7 repelling beads joined by 11 springs

Classical beads a to g move in a plane. Each of the springs ab, ae, af, bc, cd, ce, cf, cg, de, ef, eg has the energy r²/2, and each of the 21 pairs of beads adds 1/r, r being their distance. Springs can cross. Enclose the lowest energy E₀.

Bounds are rounded outwards (lower ones down, upper ones up), the best c down, and energies in other dimensions up. Unless stated otherwise, gaps come from the printed bounds.

For any w > 0, 1/r ≥ m(w) − wr²/2 with m = (3/2)w^(1/3), and equality at w = 1/r³. Giving each pair a weight w leaves Σ m(w) plus a quadratic form in the positions, with the matrix Ω = L − L(w), where L is the springs' graph Laplacian and L(w) that of the weights. So Ω ⪰ 0 proves E₀ ≥ Σ m(w).

Equal weights. The degrees are 3, 2, 5, 2, 5, 3, 2, and det(λ − L) = λ(λ − 2)(λ⁵ − 20λ⁴ + 151λ³ − 532λ² + 866λ − 518). Its lowest nonzero root, 1.5007, must cover the eigenvalue 7w of L(w), so w = 0.2143 (rounded down) and E₀ ≥ 18.85.

Paths. There are 11, 10 pairs at graph distances D = 1, 2. Try w = c/D³. By Cauchy–Schwarz a pair's r² is at most D times the sum of r² along a shortest path, so it loads each spring there by c/D², shared equally among such paths. The loads, divided by c, are
bc: 1 + (10/3)/4 = 1.8333
ae: 1 + (17/6)/4 = 1.7083
cd cg de eg: 1 + 2/4 = 1.5
cf: 1 + (11/6)/4 = 1.4583
ab: 1 + (4/3)/4 = 1.3333
ef: 1 + 1/4 = 1.25
af ce: 1 + (5/6)/4 = 1.2083
Loads up to 1 keep Ω ⪰ 0, so c ≈ 0.5455. The unrounded c gives m ≈ 1.2256, 0.6128 and E₀ ≥ 19.60. Testing Ω directly allows c = 0.6858, for 21.16.

Free weights. E is convex in the Gram matrix of the beads, so its minimum in 6 dimensions is easy to find, and its unrounded distances give the best w, here rounded down.
pairs | D | r | w | m | r in 2D
ab | 1 | 1.152 | 0.653 | 1.3014 | 1.09
ae | 1 | 1.296 | 0.459 | 1.1571 | 1.45
af | 1 | 1.040 | 0.888 | 1.4418 | 0.93
bc | 1 | 1.322 | 0.432 | 1.1339 | 1.31
cd cg | 1 | 1.191 | 0.592 | 1.2595 | 0.99–1.44
ce | 1 | 0.918 | 1.29 | 1.6329 | 0.78
cf | 1 | 1.229 | 0.538 | 1.2200 | 1.38
de eg | 1 | 1.183 | 0.604 | 1.2680 | 0.98–1.40
ef | 1 | 1.042 | 0.883 | 1.4391 | 0.93
ac | 2 | 1.473 | 0.313 | 1.0184 | 1.36
ad ag | 2 | 2.171 | 0.0976 | 0.6906 | 2.35–2.42
bd bg | 2 | 2.253 | 0.0874 | 0.6657 | 2.07–2.73
be | 2 | 1.805 | 0.17 | 0.8309 | 1.89
bf | 2 | 1.686 | 0.208 | 0.8887 | 1.86
df fg | 2 | 1.864 | 0.154 | 0.8040 | 1.81–2.25
dg | 2 | 1.627 | 0.232 | 0.9217 | 1.35
Ω has the diagonal 0.492, 0.362, 1.243, 0.233, 0.99, 0.175, 0.233, and exact elimination finds only the positive pivots 0.492, 0.117, 0.02, 0.002, 0.004, 0.0009. So E₀ ≥ 22.36. Weights of 14 digits (<0.01 s) give 22.36, and with the best of 150 descents in 2D,
22.36 ≤ E₀ ≤ 22.80.

Relative to the upper bound, the gap is 17% with equal weights, 14% with paths, 7.2% with the best c and 1.9% with free weights. The relaxed optimum spans 4 dimensions (numerically), with Σx² = 4.17, 1.54, 1.32, 0.441 along its principal axes. The trial has Σx² = 5.41, 2.79. Of the gap, from unrounded values, 4.8% is the quadratic form Ω, and the tangents lose 95.2%, led by the rows of cd (21.1%), de (19.1%) and ce (9.6%). The best energies found in 1D (26.26) and in 3D (22.42) obey the same bound.